Weighted clusters for the spin-1/2 XY model on a four-coordinated tetragonal net, J = (1, −0.5), Δ = 0

Spins 1/2 sit on an infinite four-coordinated tetragonal net. Its 3D cell has four sites (A1 to A4), and A3(−1,0,0) is A3 shifted by (−1,0,0) cells. Each cell's eight bonds form two symmetry classes:
class 1, J₁ = 1: A1–A3, A1–A3(−1,0,0), A2–A4, A2–A4(0,1,0) (making chains)
class 2, J₂ = −0.5: A1–A2, A1–A2(−1,−1,0), A3–A4(1,0,1), A3–A4(0,1,1) (making chains)
H = Σ J (SˣᵢSˣⱼ + SʸᵢSʸⱼ + Δ SᶻᵢSᶻⱼ) counts each bond once, with Δ = 0 and ħ = 1. Bound the ground-state energy per site, e.

Bounds are rounded outwards (lower ones down, upper ones up). Unless stated otherwise, gaps and percentages come from the printed numbers.

Let t₁, t₂ be the means of ⟨SˣSˣ + SʸSʸ⟩ over each class and z₁, z₂ those of ⟨SᶻSᶻ⟩ over each class. Then e = t₁ − 0.5 t₂. One bond splits by its total Sᶻ, with levels −0.5, 0.5, 0 in class 1; −0.25, 0.25, 0 in class 2. Term by term, e ≥ −0.5 − 0.25 = −0.7500.

Any state bounds e from above. These repeat a unit along the given cell vectors, perhaps with commuting or disjoint gates on top, so that interval arithmetic can evaluate them on the infinite lattice.
optimized unit | repeated by | e ≤
four unentangled spins | (1,0,0) (0,1,0) (0,0,1) | −0.375 + 10⁻⁶
four spins with 8 commuting gates exp(−iθSᶻSᶻ), one a bond, in local axes | (1,0,0) (0,1,0) (0,0,1) | −0.4102
one 16-site cluster | (1,2,1) (1,−1,0) (0,1,−1) | −0.4037
one 16-site cluster joined by three 4-site gates | (1,1,0) (1,0,1) (1,−2,−1) | −0.4084

For Anderson's cluster bound, spread one cell's total couplings, 4 for t₁, −2 for t₂, 0 for z₁ and 0 for z₂, over the matching terms in a cluster, to make an operator W. Averaged over its symmetry copies, ⟨W⟩ = 4e in the ground state, so e ≥ λ/4 for its lowest eigenvalue λ. The weights can be tuned, and other terms added with weights that cancel over equivalent places, since neither changes that average. These are six of 50 clusters tried with tuned weights, each the best trade-off of bound and simplicity in its size range, except V, picked as a weaker contrast:
I, A1 with its four neighbours: A1, A3, A3(−1,0,0), A2, A2(−1,−1,0)
II, a class-1 bond with its six neighbours: A1, A3, A1(1,0,0), A3(−1,0,0), A2, A4(0,1,1), A2(−1,−1,0), A4(1,0,1)
III, a class-1 bond with its six neighbours and two further sites: A1, A3, A1(1,0,0), A3(−1,0,0), A2, A4(0,1,1), A2(−1,−1,0), A4(1,0,1), A1(−1,0,0), A3(1,0,0)
IV, a class-1 bond with its six neighbours and four further sites: A1, A3, A1(1,0,0), A3(−1,0,0), A2, A4(0,1,1), A2(−1,−1,0), A4(1,0,1), A2(0,−1,0), A4(0,0,1), A1(−1,0,0), A3(1,0,0)
V, an octagon with four of its 16 neighbours: A1, A2, A4(0,1,0), A2(0,1,0), A1(0,1,0), A2(−1,0,0), A1(−1,0,0), A3(−1,0,0), A3(0,1,0), A4(−1,0,0), A1(1,1,0), A2(−1,−1,0)
VI, a hexagon with eight of its twelve neighbours: A1, A2, A4, A2(0,−1,0), A1(1,0,0), A3, A1(0,−1,0), A2(1,0,0), A1(1,1,0), A2(−1,−1,0), A3(1,0,0), A3(−1,0,0), A4(0,1,0), A4(0,−1,0)

The table has certified lower bounds on e, with the number of free weights in brackets. The gap is from a row's best bound to the best trial state's energy, relative to that energy's magnitude, 0.4102.
cluster | sites | bonds by class | equal weights | tuned weights | added pair terms | added four-site terms | gap | seconds
I | 5 | 2+2 | −0.4678 | none free | none free | none free | 14% | <0.1
II | 8 | 3+4 | −0.4606 | −0.4486 (4) | −0.4474 (8) | −0.4473 (30) | 9.0% | 0.5
III | 10 | 5+4 | −0.4711 | −0.4432 (6) | −0.4411 (18) | not run | 7.5% | 0.9
IV | 12 | 5+6 | −0.4537 | −0.4392 (8) | −0.4350 (36) | not run | 6.0% | 3
V | 12 | 8+6 | −0.4698 | −0.4661 (4) | −0.4636 (8) | not run | 13% | 0.9
VI | 14 | 8+6 | −0.4462 | −0.4354 (4) | −0.4301 (14) | not run | 4.9% | 6
On VI, tuned weights close 30% of the gap from −0.4462 and added pair terms 15%. The 10 sites of III beat the 12 of V by 0.0225.

Number the sites of VI from 1 to 14. Each row's terms share its weight evenly.
for | terms | equal weight | mean in a ground state of that W | tuned weight
t₁ | 1–6, 2–3, 3–4, 5–6 | 2 | −0.287 | 3.3
t₁ | 1–12, 2–13, 4–14, 5–11 | 2 | −0.340 | 0.7
t₂ | 1–2, 4–5 | −2/3 | 0.209 | −1.5
t₂ | 1–10, 2–9, 4–7, 5–8 | −4/3 | 0.293 | −0.5
z₁ | 1–6, 2–3, 3–4, 5–6 | 0 | −0.061 | −1
z₁ | 1–12, 2–13, 4–14, 5–11 | 0 | −0.095 | 1
z₂ | 1–2, 4–5 | 0 | −0.020 | −0.6
z₂ | 1–10, 2–9, 4–7, 5–8 | 0 | −0.055 | 0.6
Equal weights let t₁ be −0.340 on 1–12 but −0.287 on the equivalent 1–6. Tuning gives these two terms the weights 0.18 and 0.83, and both means become −0.304 in a mixture of the tuned W's lowest states. For total Sᶻ = 0, 1, 2, 3, 4, W's lowest levels are −1.7416, −1.7343, −1.7104, −1.6606, −1.5276, and no other sector goes below the least of them. With these rounded weights, interval Cholesky factorization proves W ≥ −1.7416, so e ≥ −0.4354.

That optimum still tells apart operators that the lattice makes equivalent. Added terms equalize the sets (a), (b) and (c) in turn, each the best of up to four tried, using three of the ten further free weights.
set | added terms | mean just before its turn | weight
(a) | SˣSˣ + SʸSʸ on 1–4, 2–5 | 0.216 | −0.1
(a) | SˣSˣ + SʸSʸ on 7–10, 8–9 | 0.278 | 0.1
(b) | SˣSˣ + SʸSʸ on 1–5, 2–4 | 0.233 | −1.2
(b) | SˣSˣ + SʸSʸ on 3–13, 3–14, 6–11, 6–12 | 0.251 | 1.2
(c) | Sᶻ₁Sᶻ₅, Sᶻ₂Sᶻ₄ | −0.016 | −0.8
(c) | Sᶻ₃Sᶻ₁₃, Sᶻ₆Sᶻ₁₁, Sᶻ₆Sᶻ₁₂, Sᶻ₃Sᶻ₁₄ | −0.003 | 0.8
The eight earlier weights are now 2.1, 1.9, −1.5, −0.5, −0.2, 0.2, −0.6, 0.6. With this rounding, W ≥ −1.7289, so e ≥ −0.4323, a gain of 0.0031. With unrounded weights, the three steps bring 21.5%, 27.4% and 51.1% of the gain. The table's −0.4301 comes from a separate certificate, with all 14 free weights tuned to seven decimals.

The best lower bound is the table's entry for VI with added pair terms, whose certificate isn't printed. So −0.4301 ≤ e ≤ −0.4102, which is 0.0352 to 0.0551 below the unentangled state's −0.375. Quantum Monte Carlo on 1024 sites at temperature 1/40 gives an uncertified −0.4146 ± 0.0001, 78% of the way from the lower bound to the upper.
uncertified mean | optimum of cluster VI | best trial state | difference × coefficient in e
t₁ | −0.3018 | −0.2885 | 0.0133
t₂ | 0.2565 | 0.2437 | 0.0064
z₁ | −0.0654 | −0.0558 | 0.0000
z₂ | −0.0308 | −0.0216 | 0.0000
The last column adds up to 0.0197, which differs from cluster VI's gap of 0.0199 owing to rounding.

Retuning cluster IV, without added terms, at other values of Δ gives these bounds, beside its uncertified means:
Δ | e ≥ | t₁ | t₂ | z₁ | z₂
−0.6 | −0.4217 | −0.27 | 0.31 | −0.03 | −0.06
−0.4 | −0.4234 | −0.28 | 0.30 | −0.05 | −0.05
−0.2 | −0.4295 | −0.30 | 0.28 | −0.06 | −0.04
0.2 | −0.4519 | −0.31 | 0.25 | −0.08 | −0.03
0.4 | −0.4675 | −0.32 | 0.23 | −0.09 | −0.02
0.8 | −0.5091 | −0.31 | 0.19 | −0.12 | 0.02
Used as a trial state at another Δ, the original ground state has energy e + (z₁ − 0.5 z₂)(Δ), which can't be below that row's bound. Since e ≤ −0.4102, Δ = 0.8 gives z₁ − 0.5 z₂ ≥ (−0.5091 + 0.4102)/0.8 ≥ −0.124 and Δ = −0.6 gives z₁ − 0.5 z₂ ≤ (−0.4217 + 0.4102)/(−0.6) ≤ 0.020.